Raising a lower bound with T1 and T2 operators, a few at a time: 6 electrons in 6 orbitals of the molecule F[SH2]F

The molecule F₂H₂S (SMILES F[SH2]F, with its heavy atoms numbered from the left). Its heavy atoms lie in the yz plane. Bond lengths in Å: F1–S, S–F3 1.73. We keep 6 electrons in 6 localized RHF/cc-pVDZ orbitals, and freeze the other 30. Filled in the mean field: 1 = σ(S–F3), 2 = px(F1), 3 = p(F1). Empty: 4 = σ*(F1–S–F3), 5 = outer p(F1), 6 = outer px(F1). Outer orbitals lie beyond the valence shells.

Let a_p and b_p remove an up and a down electron from orbital p, and E_pq = a_p†a_q + b_p†b_q. Then H = Σ h_pq E_pq + ½ Σ (pq|rs) (E_pq E_rs − δ_qr E_ps) is defined by these rounded integrals, with h_pq = h_qp and (pq|rs) = (qp|rs) = (rs|pq). Any others are set to zero. That can drop small repulsion integrals, apart from their mean field, which we add to h. With that and the rounding, this H is only a model of the active space. Energies are in millihartree.
h11 = −2471, h22 = −3380, h33 = −3386, h44 = −2071, h55 = −1560, h66 = −1567, h13 = 5, h14 = −33, h15 = −2, h26 = 661, h34 = 21, h35 = 662, h45 = −7
(11|11) = 854, (11|22) = 183, (11|33) = 183, (11|44) = 458, (11|55) = 188, (11|66) = 188, (22|22) = 873, (22|33) = 790, (22|44) = 386, (22|55) = 669, (22|66) = 729, (33|33) = 880, (33|44) = 386, (33|55) = 731, (33|66) = 671, (44|44) = 453, (44|55) = 357, (44|66) = 358, (55|55) = 650, (55|66) = 593, (66|66) = 651
(14|14) = 107, (23|23) = 43, (24|24) = 13, (25|25) = 19, (26|26) = 180, (34|34) = 13, (35|35) = 181, (36|36) = 19, (45|45) = 15, (46|46) = 15, (56|56) = 29
(11|13) = −3, (11|14) = −164, (11|15) = 9, (11|34) = 2, (11|45) = −14, (22|14) = 50, (22|15) = −2, (22|26) = −242, (22|34) = −8, (22|35) = −216, (22|45) = 7, (33|14) = 50, (33|15) = −2, (33|26) = −216, (33|34) = −10, (33|35) = −244, (33|45) = 8, (44|26) = −58, (44|35) = −58, (55|14) = 44, (55|15) = −2, (55|26) = −169, (55|34) = −7, (55|35) = −183, (55|45) = 6, (66|14) = 45, (66|15) = −2, (66|26) = −183, (66|34) = −6, (66|35) = −170, (66|45) = 5
(12|24) = 2, (14|15) = −7, (14|26) = −8, (14|35) = −8, (14|45) = 4, (15|45) = 2, (16|46) = 3, (23|25) = −13, (23|36) = −14, (23|56) = 30, (24|46) = −6, (25|36) = 19, (25|56) = −7, (26|34) = 4, (26|35) = 142, (26|45) = −3, (34|35) = 5, (34|45) = −6, (35|45) = −3, (36|56) = −7

E₀ is the lowest energy of this finite-basis H for N↑ = 3 up and N↓ = 3 down electrons. Write u_p = a_p†a_p and d_p = b_p†b_p for the occupations. ⟨H⟩ is linear in the moments, the expectation values of normal-ordered products, which make up the reduced density matrices (RDMs). As H is real, we can take the state to be real, so that a product and its adjoint have the same moment. We also average every state over exchanging up and down, so that ⟨d1⟩ = ⟨u1⟩ and so on. Minimizing ⟨H⟩ over all values of the moments that meet a chosen set of necessary conditions is a semidefinite program, and gives a lower bound (the variational 2-RDM method, or bootstrap).

The N-representability conditions that we impose are:
- Sum rules: ⟨(N↑ − 3)X⟩ = ⟨(N↓ − 3)X⟩ = 0, where X is 1, a_p†a_q or b_p†b_q.
- The square O†O has ⟨O†O⟩ ≥ 0 for every real combination O of the operators in a chosen basis, so that their moment matrix ⟨A†B⟩ is positive semidefinite. It has a block for each way of changing N↑ and N↓, up to exchanging them: a†a (with b†b and 1), a†b, aa, ba, a†a†, a†b†, a and a†. Complete blocks give the P (pair), Q (hole pair) and G (particle–hole) conditions.

For a cubic operator O, the three-body terms cancel in the anticommutator {O†, O} = O†O + OO†, which we take as its square. So ⟨{O†, O}⟩ ≥ 0 is one more condition on the same moments (Erdahl). Cubic operators in the basis get blocks of their own, with entries ⟨{A†, B}⟩. The blocks are a†aa (with b†ba) and b†aa, which if complete give the T2 condition, and aaa and baa, which give T1.

This H is small enough to diagonalize, so we do that first. To make a trial state, we take the main kets of the exact lowest state, and optimize and round their amplitudes. This trial state, which we don't normalize, gives an upper bound. In its kets, pq creates the singlet pair a_p†b_q† + a_q†b_p†, and pp creates a_p†b_p†.
ψ = 1000|11 22 33⟩ − 56|22 33 44⟩ − 54|11 22 55⟩ − 54|11 33 66⟩ − 32|11 26 35⟩ + 10|14 22 33⟩ + 8|11 23 56⟩ − 7|11 22 44⟩ − 7|11 33 44⟩ − 6|11 22 66⟩ − 6|11 33 55⟩ + 6|11 55 66⟩ + 4|11 22 35⟩ + 3|11 22 34⟩ − 3|11 22 45⟩ + 3|14 22 35⟩ + 3|14 26 33⟩ + 3|22 44 55⟩ + 3|33 44 66⟩ + 2|11 26 33⟩ − 2|11 26 34⟩ + 2|11 26 55⟩ + 2|11 35 66⟩ + 2|22 33 45⟩ − 2|22 35 44⟩ − 2|26 33 44⟩ + 2|26 35 44⟩ − |14 22 55⟩
Its energy is U ≈ −11374.570, and its correlation energy, counted from its first ket, is 46. The orbitals hold 1.99, 1.99, 1.99, 0.01, 0.01 and 0.01 electrons. By the gap we mean U minus the lower bound, and by a gain or loss a rise or fall of the lower bound. We also use E₀ to judge our progress and decide when to stop.

We start with every linear and quadratic operator in the basis. The bound is then −11375.741.

At each step we look for single operators or small groups that would rule out the current minimizer, and shortlist them, mainly by cheap estimates that use ψ. We try each candidate by solving again, and keep the one that raises the bound most per operator. Those that we show or work through are picked afterwards: the winner, and a sample that favours large gains and violations. Choices are made before rounding, and ties or very near ties are broken arbitrarily. Gains, losses and computed bounds follow from the rounded gaps, so a very small gain or loss shows as zero. Moments, matrix entries, weights and other diagnostics are each rounded from unrounded values, so they can disagree in the last digits, or show as zero when small. Numbers are computed in floating point unless they are called proved. Proved bounds are rounded outwards, and the windows between them come from the printed numbers, as do percentages. By the minimizer we mean the optimal moments, taken near their analytic centre if they aren't unique.

If a square averages to −v at the minimizer, forcing it up to zero should raise the bound by about kv²/2, where k is its stiffness. A new operator often gains more than that, since it allows other squares too. One extra solve gives the stiffness of every square: 1/k = gᵀ(∇²Φ)⁻¹g, where g is the gradient of that average with respect to the independent moments, and Φ = −μ Σ log det is the interior-point solver's barrier, summed over the blocks and scalar inequalities, at the central path's point with μ = gap/200.

Step 1. The gap is 1.171. We try 30 candidates, and show 10.
add | lowest eigenvector of the enlarged matrix | eigenvalue −v | eigenvector's square in ψ | k | kv²/2 | gain
a1†a3a2 | a1†a3a2 | −0.0014 | 0.0043 | 63000 | 0.062 | 0.064
b1†b3a2 | b1†b3a2 | −0.0010 | 0.0049 | 51000 | 0.026 | 0.020
b2†b5a1 | b2†b5a1 | −0.0014 | 0.0044 | 46000 | 0.045 | 0.042
b2†b1a5 | b2†b1a5 | −0.00080 | 0.0049 | 37000 | 0.012 | 0.005
b3†b1a6 | b3†b1a6 | −0.00079 | 0.0049 | 37000 | 0.012 | 0.005
b1†a3a2 | b1†a3a2 | −0.0016 | 0.0043 | 61000 | 0.078 | 0.094
b1†a3a2, b1†a6a5 | b1†a3a2 − 0.03 b1†a6a5 | −0.0026 | 0.0033 | 66000 | 0.22 | 0.206
a3a2a1, a6a5a1 | a6a5a1 − 0.03 a3a2a1 | −0.0021 | 0.0032 | 58000 | 0.13 | 0.098
b5a6a1 | b5a6a1 | −0.00058 | 0.0049 | 41000 | 0.007 | 0.002
b1a3a2, b1a6a5 | b1a6a5 − 0.03 b1a3a2 | −0.0023 | 0.0032 | 48000 | 0.13 | 0.093
We keep b1†a3a2 and b1†a6a5.

The dual solution is a certificate: it writes ⟨H⟩ as the bound plus nonnegative terms, such as weighted squares. A term's slack is its value in ψ, so the slacks add up to the gap and show where the bound, or ψ, falls short. In a tight certificate, an operator's square can therefore have a large weight only if the operator nearly annihilates ψ. A certificate's split into squares isn't unique, so squares that we quote in different places can come from different splits.

Step 2. The gap is 0.965. We try 31 candidates, and show 4.
Slack in each block or other part of the certificate, leaving out any that rounds to zero: a†a 0.48, a†b 0.02, aa 0.01, ba 0.05, a†b† 0.07, b†aa 0.34.
Terms with most slack, taking at most one from each block: the square of b1†a3a2 − 0.03 b1†a6a5 with weight 103 has 0.33; the square of a3†a5 + b3†b5 + a2†a6 + 2.04 + … with weight 453 has 0.24.
Gains from some candidates: a5a4a1 → 0.024; a6a4a1 → 0.024; a6a3a2 → 0.024; b6a3a2, b2a5a2 and b2a6a3 → 0.100.
A larger group can help where its members can't. So when progress is slow, we may also add many of a block's operators at once, and repeatedly drop those that the certificate needs least. Of the groups along the way that are small enough for one step (never over 14) and keep over 15% of the gain that the pruning starts with, we take the one that gains most per operator. Blocks that are hardly violated or lack fewer than four operators are left out. A dash means that the operators added gain too little to be worth pruning, or that pruning left no such group. In blocks a†aa, b†aa and baa the pruning starts from only 64 of the missing operators.
block | lowest eigenvalue if complete | missing operators | gain from all | group left by pruning | its gain | per operator
a†aa | −0.0028 | 306 | 0.875 | u2a1, u3a1, u4a1, a5†a6a2, d1a1, b1†b4a4 | 0.152 | 0.025
b†aa | −0.0010 | 88 | 0.476 | b1†a6a2, b1†a5a3, b2†a6a1, b3†a5a1, b5†a3a1, b6†a2a1 | 0.225 | 0.038
aaa | −0.00056 | 20 | 0.052 | – | – | –
baa | −0.00092 | 90 | 0.484 | b6a3a2, b2a5a2, b2a6a3 | 0.100 | 0.033
We keep b1†a6a2, b1†a5a3, b2†a6a1, b3†a5a1, b5†a3a1 and b6†a2a1.

Step 3. The gap is 0.740. We try 30 candidates, and show 13.
(a) The minimizer has ⟨u3d6⟩ = 0.0036 (0.0040 in ψ) and ⟨u2d6⟩ = 0.00245 (0.00267 in ψ). For A = b6a3a2 and B = b2a5a2,
⟨{A†, A}⟩ = 1 − ⟨u2⟩ − ⟨u3⟩ − ⟨u6⟩ + ⟨u2u3⟩ + ⟨u2d6⟩ + ⟨u3d6⟩ = 0.0013
⟨{A†, B}⟩ = ⟨a2†b5†b3a6⟩ = 0.0036, ⟨{B†, B}⟩ = 1 − 2⟨u2⟩ − ⟨u5⟩ + ⟨u2u5⟩ + ⟨u2d2⟩ + ⟨u2d5⟩ = 0.0054
So O = A − 0.6B has ⟨{O†, O}⟩ = −0.0011, against 0.00003 in ψ.
Adding b6a3a2 and b2a5a2 would give the enlarged matrix the lowest eigenvalue −0.00078, whose eigenvector's square has stiffness 320000, which suggests a gain of 0.10. They gain 0.079, though neither helps alone.
(b) For A = a6a3a2,
⟨{A†, A}⟩ = 1 − ⟨u2⟩ − ⟨u3⟩ − ⟨u6⟩ + ⟨u2u3⟩ + ⟨u2u6⟩ + ⟨u3u6⟩ = −0.00040
So O = A has ⟨{O†, O}⟩ = −0.00040, against 0 in ψ.
Adding a6a3a2 would give eigenvalue −0.00040 and stiffness 420000, so we expect 0.034. It gains 0.036.
Gains from other candidates: a5†a6a2, b6†b5a2 and b6†b3a6 → 0.053; a6†a5a3 → 0.015; b3†b1a4 → 0.006; b3†a4a1 → 0.033; b5†a5a2, b5†a6a3 and b6†a5a3 → 0.097; b6†a5a3 → 0.012; a5a4a1 → 0.036; a6a4a1 → 0.033; b6a4a1 → 0.031; b4a5a1 → 0.007; b5a3a2 and b3a6a3 → 0.078.
We keep b6a3a2 and b2a5a2. Since b2a5a2 takes an electron from the nearly empty outer p(F1), and its adjoint puts an electron into the nearly full px(F1), both nearly annihilate ψ, and its square averages to only 0.0059 there. The new certificate has b2a5a2 in the square of b6a3a2 − 0.6 b2a5a2, with weight 185.

Step 4. The gap is 0.661. We try 29 candidates, and show 9.
Slack by part: a†a 0.37, a†b 0.02, aa 0.01, ba 0.03, a†b† 0.04, b†aa 0.18, baa 0.01.
Terms with most slack: the square of a3†a5 + b3†b5 + 0.96 a2†a6 + 1.75 + … with weight 481 has 0.22; the square of b1†a6a2 + 0.99 b1†a5a3 + 0.37 b2†a6a1 + 0.37 b3†a5a1 + … with weight 397 has 0.18.
(a) The minimizer has ⟨u3u6⟩ = 0.00429 (0.00450 in ψ). For A = a6a3a2,
⟨{A†, A}⟩ = 1 − ⟨u2⟩ − ⟨u3⟩ − ⟨u6⟩ + ⟨u2u3⟩ + ⟨u2u6⟩ + ⟨u3u6⟩ = −0.00013
So O = A has ⟨{O†, O}⟩ = −0.00013, against 0 in ψ.
Adding a6a3a2 would give eigenvalue −0.00013 and stiffness 440000, so we expect 0.004. It gains 0.003.
(b) For A = b3†b1a4,
⟨{A†, A}⟩ = ⟨u3⟩ − ⟨u1u3⟩ + ⟨u1d4⟩ − ⟨u3d4⟩ = −0.00017
So O = A has ⟨{O†, O}⟩ = −0.00017, against 0.00020 in ψ.
Adding b3†b1a4 would give eigenvalue −0.00017 and stiffness 63000, so we expect 0.001. It gains 0.001.
(c) The minimizer has ⟨u3u6⟩ = 0.00429 (0.00450 in ψ). For A = b2a6a3 and B = b2a5a2,
⟨{A†, A}⟩ = 1 − ⟨u2⟩ − ⟨u3⟩ − ⟨u6⟩ + ⟨u2d3⟩ + ⟨u2d6⟩ + ⟨u3u6⟩ = 0.00279
⟨{A†, B}⟩ = ⟨a2†a5†a6a3⟩ = −0.00441, ⟨{B†, B}⟩ = 1 − 2⟨u2⟩ − ⟨u5⟩ + ⟨u2u5⟩ + ⟨u2d2⟩ + ⟨u2d5⟩ = 0.0058
So O = A + 0.7B has ⟨{O†, O}⟩ = −0.00054, against 0.000043 in ψ.
Adding b2a6a3 would give eigenvalue −0.00036 and stiffness 780000, so we expect 0.051. It gains 0.034.
Gains from other candidates: b1†a4a3 → 0.017; b2†a4a1 → 0.013; b6†a5a2 and b6†a6a3 → 0.028; b5a4a1 and b4a5a1 → 0.006; b2a4a2 → 0.001; b3a6a2 → 0.009.
We keep b2a6a3, which takes three electrons from px(F1), p(F1) and outer px(F1). Since b2a6a3 takes an electron from the nearly empty outer px(F1), and its adjoint puts an electron into the nearly full px(F1), both nearly annihilate ψ, and its square averages to only 0.0032 there. The new certificate has b2a6a3 in the square of b2a5a2 + 0.88 b2a6a3 − 0.6 b6a3a2, with weight 188, and its cross terms with b2a6a3 supply 199 of the coefficient 360 of ⟨a2†b6†b2a6⟩ in ⟨H⟩.

Step 5. The gap is 0.627. We try 31 candidates, and show 5.
Gains from some candidates: b1†b3a1 → 0.000; b1†a4a3 → 0.023; b5†a5a1 → 0.002; b1a4a3 → 0.001; b4a5a3 → 0.002.
We again add many operators at once and prune them. In blocks a†aa, b†aa and baa the pruning starts from only 64 of the missing operators.
block | lowest eigenvalue if complete | missing operators | gain from all | group left by pruning | its gain | per operator
a†aa | −0.0023 | 306 | 0.537 | u4a1, u5a3, a6†a5a2, d1a1, b1†b4a4, d2a1, d3a1, b4†b1a1, d4a1, b5†b3a5, d6a3, b6†b2a5 | 0.090 | 0.0075
b†aa | −0.00058 | 82 | 0.147 | b1†a4a3, b2†a4a2, b3†a3a2, b3†a4a3, b5†a5a2, b5†a6a3, b5†a5a4, b6†a6a2, b6†a5a3, b6†a6a4 | 0.047 | 0.0047
aaa | −0.000094 | 20 | 0.004 | – | – | –
baa | −0.00065 | 87 | 0.146 | b4a3a1, b4a5a1, b5a3a2, b1a6a2, b3a6a2, b1a4a3, b4a4a3, b1a5a3, b2a5a3, b3a5a3, b3a6a3, b1a5a4, b4a5a4 | 0.031 | 0.0024
We keep b1†a4a3, which takes two electrons from p(F1) and σ*(F1–S–F3) and puts one into σ(S–F3).

Step 6. The gap is 0.604. We try 48 candidates, and show 6.
Gains from some candidates: u3a1, u4a1, d1a1, b1†b4a4 and d2a1 → 0.042; b1†a5a1 → 0.001; b4†a4a3 and b4†a5a3 → 0.002; b3a4a1, b1a4a3 and b3a5a3 → 0.007; b4a5a1 → 0.001; b1a4a3 → 0.000.
We again add many operators at once and prune them. In blocks a†aa, b†aa and baa the pruning starts from only 64 of the missing operators.
block | lowest eigenvalue if complete | missing operators | gain from all | group left by pruning | its gain | per operator
a†aa | −0.0023 | 306 | 0.514 | u4a1, u5a3, a6†a5a2, d1a1, b1†b4a4, d2a1, d3a1, b4†b1a1, d4a1, b5†b3a5, d6a3, b6†b2a5 | 0.086 | 0.0072
b†aa | −0.00058 | 81 | 0.124 | b2†a4a2, b3†a4a3, b5†a5a4, b6†a6a4 | 0.015 | 0.0038
aaa | −0.00013 | 20 | 0.007 | – | – | –
baa | −0.00058 | 87 | 0.123 | b3a6a2, b3a5a3, b4a5a4 | 0.016 | 0.0053
We keep u3a1, u4a1, d1a1, b1†b4a4 and d2a1.

Step 7. The gap is 0.562. We try 48 candidates, and show 8.
The minimizer has ⟨u1u5⟩ = 0.0048 (0.0056 in ψ) and ⟨u3u4⟩ = 0.0027 (0.0033 in ψ). For A = a5a3a1, B = a4a3a1 and C = a6a2a1,
⟨{A†, A}⟩ = 1 − ⟨u1⟩ − ⟨u3⟩ − ⟨u5⟩ + ⟨u1u3⟩ + ⟨u1u5⟩ + ⟨u3u5⟩ = 0.00002
⟨{A†, B}⟩ = −⟨a4†a5⟩ + ⟨u1a4†a5⟩ + ⟨u3a4†a5⟩ = 0.00014, ⟨{B†, B}⟩ = 1 − ⟨u1⟩ − ⟨u3⟩ − ⟨u4⟩ + ⟨u1u3⟩ + ⟨u1u4⟩ + ⟨u3u4⟩ = 0.00011
⟨{A†, C}⟩ = ⟨a2†a6†a5a3⟩ = −0.00007, ⟨{B†, C}⟩ = ⟨a2†a6†a4a3⟩ = 0.00007, ⟨{C†, C}⟩ = 1 − ⟨u1⟩ − ⟨u2⟩ − ⟨u6⟩ + ⟨u1u2⟩ + ⟨u1u6⟩ + ⟨u2u6⟩ = 0.0001
So O = A − 0.7B + 0.5C has ⟨{O†, O}⟩ = −0.00022, against 0.000052 in ψ.
Adding a6a2a1, a4a3a1 and a5a3a1 would give eigenvalue −0.00012 and stiffness 620000, so we expect 0.004. They gain 0.008, though none of them helps alone.
Other candidates:
add | eigenvector | −v | in ψ | k | kv²/2 | gain
u2a1 | 0.8 u4a1 − 0.5 d1a1 + 0.2 u3a1 + 0.2 u2a1 + … | −0.00016 | 0.00090 | 1400000 | 0.018 | 0.013
u2a1, d4a1, d4a4 | 0.6 d4a1 − 0.5 d1a1 + 0.5 u4a1 + 0.2 u3a1 + … | −0.00047 | 0.0011 | 470000 | 0.052 | 0.029
b1†b2a2, d4a1, d4a4 | 0.7 d4a1 − 0.5 d1a1 + 0.5 u4a1 + 0.2 u3a1 + … | −0.00039 | 0.00094 | 500000 | 0.038 | 0.027
d2a4 | 0.9 u4a1 − 0.4 d1a1 + 0.2 u3a1 + 0.01 d2a4 + … | −0.00010 | 0.00067 | 3600000 | 0.018 | 0.011
b1†a3a1, b6†a5a2, b6†a6a3 | 0.7 b1†a3a1 − 0.5 b6†a6a3 + 0.3 b1†a6a2 − 0.3 b6†a5a2 + … | −0.00027 | 0.000070 | 60000 | 0.002 | 0.002
b4a5a3 | 0.6 b4a5a3 + 0.6 b2a5a2 + 0.5 b2a6a3 − 0.3 b6a3a2 | −0.00019 | 0.000077 | 160000 | 0.003 | 0.001
b4a5a4 | 0.7 b2a5a2 + 0.6 b2a6a3 − 0.4 b6a3a2 + 0.005 b4a5a4 | −0.000027 | 0.000011 | 34000000 | 0.012 | 0.012
We keep u2a1, which takes two electrons from σ(S–F3) and px(F1) and puts one into px(F1).

Step 8. The gap is 0.549. We try 48 candidates, and show 8.
The minimizer has ⟨u1u5⟩ = 0.0049 (0.0056 in ψ) and ⟨u3u4⟩ = 0.0027 (0.0033 in ψ). For A = a5a3a1 and B = a4a3a1,
⟨{A†, A}⟩ = 1 − ⟨u1⟩ − ⟨u3⟩ − ⟨u5⟩ + ⟨u1u3⟩ + ⟨u1u5⟩ + ⟨u3u5⟩ = 0.00001
⟨{A†, B}⟩ = −⟨a4†a5⟩ + ⟨u1a4†a5⟩ + ⟨u3a4†a5⟩ = 0.00015, ⟨{B†, B}⟩ = 1 − ⟨u1⟩ − ⟨u3⟩ − ⟨u4⟩ + ⟨u1u3⟩ + ⟨u1u4⟩ + ⟨u3u4⟩ = 0.00011
So O = A − 0.7B has ⟨{O†, O}⟩ = −0.00015, against 0.00012 in ψ.
Adding a4a3a1 and a5a3a1 would give eigenvalue −0.00010 and stiffness 350000, so we expect 0.002. They gain 0.001.
Other candidates:
add | eigenvector | −v | in ψ | k | kv²/2 | gain
u3a4 | 0.9 u4a1 − 0.4 d1a1 + 0.2 u3a1 + 0.01 u3a4 + … | −0.000095 | 0.00065 | 4300000 | 0.019 | 0.012
d2a4 | 0.9 u4a1 − 0.4 d1a1 + 0.2 u3a1 + 0.01 d2a4 + … | −0.000094 | 0.00065 | 4300000 | 0.019 | 0.012
d3a4 | 0.9 u4a1 − 0.4 d1a1 + 0.2 u3a1 + 0.01 d3a4 + … | −0.000093 | 0.00065 | 4300000 | 0.019 | 0.012
d4a1, d4a4 | 0.6 d4a1 − 0.5 d1a1 + 0.5 u4a1 + 0.3 u3a1 + … | −0.00027 | 0.0010 | 670000 | 0.024 | 0.016
b1†a3a1 | b1†a3a1 + 0.2 b1†a6a2 − 0.1 b1†a4a3 − 0.06 b1†a5a3 + … | −0.00021 | 0.00010 | 72000 | 0.002 | 0.001
b1†a5a4 | 0.8 b1†a5a3 + 0.6 b1†a6a2 + 0.2 b3†a5a1 + 0.005 b1†a5a4 + … | −0.000020 | 0.000054 | 18000000 | 0.004 | 0.009
b4a5a4 | 0.7 b2a5a2 + 0.6 b2a6a3 − 0.4 b6a3a2 + 0.006 b4a5a4 | −0.000034 | 0.000012 | 29000000 | 0.017 | 0.015
We keep b4a5a4, which takes three electrons from σ*(F1–S–F3) and outer p(F1).

Step 9. The gap is 0.534. We try 48 candidates, and show 11.
The minimizer has ⟨u1d6⟩ = 0.0050 (0.0056 in ψ) and ⟨u4⟩ = 0.00365 (0.00340 in ψ). For A = b6a4a1 and B = b1a6a4,
⟨{A†, A}⟩ = 1 − ⟨u1⟩ − ⟨u4⟩ − ⟨u6⟩ + ⟨u1u4⟩ + ⟨u1d6⟩ + ⟨u4d6⟩ = 0.00002
⟨{A†, B}⟩ = −⟨a1†b6†b1a6⟩ = −0.00021, ⟨{B†, B}⟩ = 1 − ⟨u1⟩ − ⟨u4⟩ − ⟨u6⟩ + ⟨u1d4⟩ + ⟨u1d6⟩ + ⟨u4u6⟩ = 0.00015
So O = A + 0.7B has ⟨{O†, O}⟩ = −0.00020, against 0.000078 in ψ.
Adding b6a4a1 and b1a6a4 would give eigenvalue −0.00014 and stiffness 49000, so we expect less than 0.001. They gain 0.000.
Other candidates:
add | eigenvector | −v | in ψ | k | kv²/2 | gain
u2a4 | 0.9 u4a1 − 0.4 d1a1 + 0.2 u3a1 + 0.01 u2a4 + … | −0.00010 | 0.00062 | 5300000 | 0.027 | 0.014
a3†a4a1, b1†b5a1, d4a1 | 0.6 b1†b5a1 − 0.5 u4a1 + 0.4 a3†a4a1 + 0.3 d1a1 + … | −0.00025 | 0.00053 | 140000 | 0.004 | 0.012
u3a4 | 0.9 u4a1 − 0.4 d1a1 + 0.2 u3a1 + 0.01 u3a4 + … | −0.00010 | 0.00062 | 5300000 | 0.027 | 0.014
d2a4 | 0.9 u4a1 − 0.4 d1a1 + 0.2 u3a1 + 0.01 d2a4 + … | −0.00010 | 0.00062 | 5300000 | 0.027 | 0.014
d5a1 | 0.9 u4a1 − 0.4 d1a1 + 0.1 u3a1 − 0.09 d5a1 + … | −0.000033 | 0.00077 | 3600000 | 0.002 | 0.004
b1†a5a4 | 0.8 b1†a5a3 + 0.6 b1†a6a2 + 0.2 b3†a5a1 + 0.005 b1†a5a4 + … | −0.000021 | 0.000049 | 17000000 | 0.004 | 0.010
a6a2a1, a4a3a1, a5a3a1 | 0.7 a5a3a1 − 0.6 a4a3a1 + 0.3 a6a2a1 | −0.00015 | 0.000040 | 510000 | 0.006 | 0.009
b3a5a3 | 0.9 b3a5a3 − 0.2 b6a3a2 + 0.2 b2a6a3 + 0.2 b2a5a2 + … | −0.000073 | 0.000020 | 2800000 | 0.007 | 0.015
b4a5a3 | 0.6 b4a5a3 + 0.5 b2a5a2 − 0.4 b6a3a2 + 0.4 b2a6a3 + … | −0.00024 | 0.000056 | 140000 | 0.004 | 0.003
b1a5a4 | b1a5a4 + 0.03 b2a5a2 + … | −0.00023 | 0.000037 | 67000 | 0.002 | 0.001
We keep b3a5a3, which takes three electrons from p(F1) and outer p(F1). The new certificate has b3a5a3 in the square of b3a5a3 + 0.57 b2a5a2 + 0.56 b2a6a3 + 0.011 b4a5a4 + …, with weight 348, and its cross terms with b3a5a3 supply 7.5 of the coefficient 26 of ⟨a3†b3†b4a4⟩ in ⟨H⟩.

Step 10. The gap is 0.519. We try 48 candidates, and show 8.
The minimizer has ⟨u2u4⟩ = 0.0028 (0.0033 in ψ). For A = b6†a6a2, B = b4†a4a2 and C = b3†a3a2,
⟨{A†, A}⟩ = ⟨u6⟩ + ⟨u2u6⟩ − ⟨u2d6⟩ − ⟨u6d6⟩ = 0.00014
⟨{A†, B}⟩ = −⟨a4†b6†b4a6⟩ = 0.00012, ⟨{B†, B}⟩ = ⟨u4⟩ + ⟨u2u4⟩ − ⟨u2d4⟩ − ⟨u4d4⟩ = 0.00021
⟨{A†, C}⟩ = −⟨a3†b6†b3a6⟩ = 0.00055, ⟨{B†, C}⟩ = −⟨a3†b4†b3a4⟩ = −0.00019, ⟨{C†, C}⟩ = ⟨u3⟩ + ⟨u2u3⟩ − ⟨u2d3⟩ − ⟨u3d3⟩ = 0.0021
So O = A − 0.6B − 0.3C has ⟨{O†, O}⟩ = −0.00014, against 0.000064 in ψ.
Adding b3†a3a2, b4†a4a2 and b6†a6a2 would give eigenvalue −0.000095 and stiffness 52000, so we expect less than 0.001. They gain 0.001.
Other candidates:
add | eigenvector | −v | in ψ | k | kv²/2 | gain
u3a4 | 0.9 u4a1 − 0.4 d1a1 + 0.2 u3a1 + 0.01 u3a4 + … | −0.00010 | 0.00061 | 5800000 | 0.029 | 0.015
u2a4 | 0.9 u4a1 − 0.4 d1a1 + 0.2 u3a1 + 0.01 u2a4 + … | −0.00010 | 0.00061 | 5800000 | 0.029 | 0.015
a3†a4a1, b3†b4a1 | 0.8 b3†b4a1 − 0.5 a3†a4a1 + 0.2 u4a1 − 0.04 d1a1 + … | −0.00016 | 0.00017 | 36000 | <0.001 | 0.002
u5a1 | 0.6 d1a1 − 0.6 u4a1 − 0.4 u3a1 − 0.3 u5a1 + … | −0.000092 | 0.00051 | 1800000 | 0.008 | 0.008
d2a4 | 0.9 u4a1 − 0.4 d1a1 + 0.2 u3a1 + 0.01 d2a4 + … | −0.00010 | 0.00061 | 5800000 | 0.029 | 0.015
b1†a3a1 | b1†a3a1 − 0.09 b1†a4a3 + 0.06 b1†a6a2 + 0.03 b1†a5a3 + … | −0.00020 | 0.000092 | 81000 | 0.002 | 0.002
b1†a5a4 | 0.8 b1†a5a3 + 0.6 b1†a6a2 + 0.2 b3†a5a1 + 0.005 b1†a5a4 + … | −0.000021 | 0.000044 | 18000000 | 0.004 | 0.011
We keep u3a4, which takes two electrons from p(F1) and σ*(F1–S–F3) and puts one into p(F1).

Step 11. The gap is 0.504. We try 48 candidates, and show 10.
The minimizer has ⟨u1u5⟩ = 0.0051 (0.0056 in ψ) and ⟨u3u4⟩ = 0.0028 (0.0033 in ψ). For A = a4a3a1 and B = a5a3a1,
⟨{A†, A}⟩ = 1 − ⟨u1⟩ − ⟨u3⟩ − ⟨u4⟩ + ⟨u1u3⟩ + ⟨u1u4⟩ + ⟨u3u4⟩ = 0.00008
⟨{A†, B}⟩ = −⟨a4†a5⟩ + ⟨u1a4†a5⟩ + ⟨u3a4†a5⟩ = 0.000141, ⟨{B†, B}⟩ = 1 − ⟨u1⟩ − ⟨u3⟩ − ⟨u5⟩ + ⟨u1u3⟩ + ⟨u1u5⟩ + ⟨u3u5⟩ = 0.00007
So O = A − B has ⟨{O†, O}⟩ = −0.00013, against 0.00015 in ψ.
Adding a4a3a1 and a5a3a1 would give eigenvalue −0.000068 and stiffness 540000, so we expect 0.001. They gain 0.001.
Other candidates:
add | eigenvector | −v | in ψ | k | kv²/2 | gain
u5a1 | 0.7 u4a1 − 0.6 d1a1 + 0.4 u3a1 + 0.3 u5a1 + … | −0.000075 | 0.00039 | 1800000 | 0.005 | 0.006
u6a1 | 0.6 u4a1 − 0.6 d1a1 + 0.4 u2a1 + 0.3 u6a1 + … | −0.000077 | 0.00041 | 1700000 | 0.005 | 0.005
d3a1 | 0.9 u4a1 − 0.4 d1a1 + 0.1 d3a1 + 0.1 u3a1 + … | −0.000069 | 0.00057 | 2900000 | 0.007 | 0.007
d4a1, d4a4 | 0.6 d4a1 + 0.5 u4a1 − 0.4 d1a1 + 0.2 u3a1 + … | −0.00016 | 0.00081 | 1100000 | 0.014 | 0.011
b1†a3a1 | b1†a3a1 − 0.09 b1†a4a3 + 0.04 b1†a6a2 + … | −0.00022 | 0.000091 | 100000 | 0.002 | 0.001
b1†a5a4 | 0.8 b1†a5a3 + 0.6 b1†a6a2 + 0.2 b3†a5a1 + 0.005 b1†a5a4 + … | −0.000022 | 0.000044 | 17000000 | 0.004 | 0.010
a6a2a1, a4a3a1, a5a3a1 | 0.7 a5a3a1 − 0.6 a4a3a1 + 0.4 a6a2a1 | −0.00010 | 0.000029 | 780000 | 0.004 | 0.007
b4a6a2 | 0.7 b2a6a3 + 0.5 b4a6a2 + 0.4 b2a5a2 + 0.2 b6a3a2 + … | −0.000050 | 0.000025 | 370000 | <0.001 | 0.000
b1a5a4 | b1a5a4 + 0.04 b3a5a3 + … | −0.00024 | 0.000036 | 89000 | 0.003 | 0.002
We keep b1†a5a4, which takes two electrons from σ*(F1–S–F3) and outer p(F1) and puts one into σ(S–F3).

In tables, O combines the new operators, and perhaps some already in the basis, so that its square has a negative average at the minimizer.

Steps 12 to 18, showing only what we keep:
step | gap | add | O | ⟨{O†, O}⟩ | in ψ | gain
12 | 0.494 | u6a1 | d1a1 − 0.8 u4a1 − 0.73 u2a1 − 0.6 u6a1 − 0.264 u3a1 + 0.1 b1†b4a4 | −0.00011 | 0.00090 | 0.007
13 | 0.487 | u5a1 | u4a1 − d1a1 + 0.8 u3a1 + 0.6 u5a1 + 0.194 u2a1 − 0.11 b1†b4a4 | −0.00013 | 0.0010 | 0.013
14 | 0.474 | b4†b1a1 | (no short one found with round coefficients and a sizeable violation) | – | – | 0.013
15 | 0.461 | b1†b5a4 | (no short one found with round coefficients and a sizeable violation) | – | – | 0.011
16 | 0.450 | b1†b4a5 | (no short one found with round coefficients and a sizeable violation) | – | – | 0.008
17 | 0.442 | b1†b4a1 | (no short one found with round coefficients and a sizeable violation) | – | – | 0.008
18 | 0.434 | d3a1 | (no short one found with round coefficients and a sizeable violation) | – | – | 0.012

At step 16 we also tried adding many operators at once and pruning them, but got no better small group. With 29 operators added, the bound is −11374.992 and the gap is 0.422. We stop here, after trying two more steps and undoing them, because they gain little per operator. The first one's best candidate, b1a4a1, would gain only 0.004. Adding many operators at once and pruning them gives no better small group.

To judge what completing one block would gain, we can add up kv²/2 over the negative eigenvectors that it would have at the last minimizer:
block | lowest eigenvalue | Σ kv²/2 | gain
a†aa | −0.00038 | 0.17 | 0.332
b†aa | −0.00031 | 0.024 | 0.054
aaa | −0.000094 | 0.006 | 0.004
baa | −0.00028 | 0.026 | 0.070
Completing every cubic block would leave a gap of 0.090.

To see which of the first 17 choices still matter, we take each out of the final basis in turn:
operators | gain when added | loss if removed now
b1†a3a2, b1†a6a5 | 0.206 | 0.000
b1†a6a2, b1†a5a3, b2†a6a1, b3†a5a1, b5†a3a1, b6†a2a1 | 0.225 | 0.067
b6a3a2, b2a5a2 | 0.079 | 0.106
b2a6a3 | 0.034 | 0.041
b1†a4a3 | 0.023 | 0.023
u3a1, u4a1, d1a1, b1†b4a4, d2a1 | 0.042 | 0.161
u2a1 | 0.013 | 0.060
b4a5a4 | 0.015 | 0.030
b3a5a3 | 0.015 | 0.017
u3a4 | 0.015 | 0.009
b1†a5a4 | 0.010 | 0.010
u6a1 | 0.007 | 0.050
u5a1 | 0.013 | 0.049
b4†b1a1 | 0.013 | 0.031
b1†b5a4 | 0.011 | 0.012
b1†b4a5 | 0.008 | 0.012
b1†b4a1 | 0.008 | 0.012

Call an orbital full if it holds over 1.5 electrons in ψ, empty if under 0.5, and otherwise half-full. This is what the bound loses when a whole class of operators is taken out of the basis, leaving aside the constant and any linear operators:
takes electrons from | puts them into | operators | loss
full, full | full | 6 | 0.114
empty, full | full | 7 | 0.076
empty, full | empty | 3 | 0.155
empty, empty | full | 5 | 0.169
full, full | empty | 3 | 0.091
empty, full, full | – | 4 | 0.127
empty, empty, empty | – | 1 | 0.030

The sum-of-squares certificate for the conditions that we chose, rounded to rational numbers and verified in exact arithmetic, proves E₀ ≥ −11374.993. These are some of its main squares:
weight | operator | slack
774 | b3†b5 + 0.63 a3†a5 + 0.61 b2†b6 + 0.85 + … | 0.145
539 | a2†a6 + 0.6 a3†a5 + 0.49 b2†b6 + 0.8 + … | 0.075
435 | d1a1 − 0.46 u2a1 − 0.44 u3a1 − 0.43 u6a1 + … | 0.058
338 | b3a5a3 + 0.66 b2a6a3 + 0.61 b2a5a2 − 0.37 b6a3a2 + … | 0.009
223 | b6a3a2 − 0.59 b2a5a2 + … | 0.003
184 | b2a6a3 + 0.74 b2a5a2 + … | 0.002
To see why u2a1 and d1a1 go together, note that u2a1|11 22 33⟩ = d1a1|11 22 33⟩. So this ket of ψ is annihilated by u2a1 − d1a1. Its square averages to 0.009 in ψ, against 1.0 for u2a1 alone.

With the trial state, we have proved −11374.993 ≤ E₀ ≤ −11374.569, a window of 0.424, or 0.92% of ψ's correlation energy. Our earlier diagonalization gave E₀ ≈ −11374.608, so the lower bound is off by 0.385 and the upper by 0.039.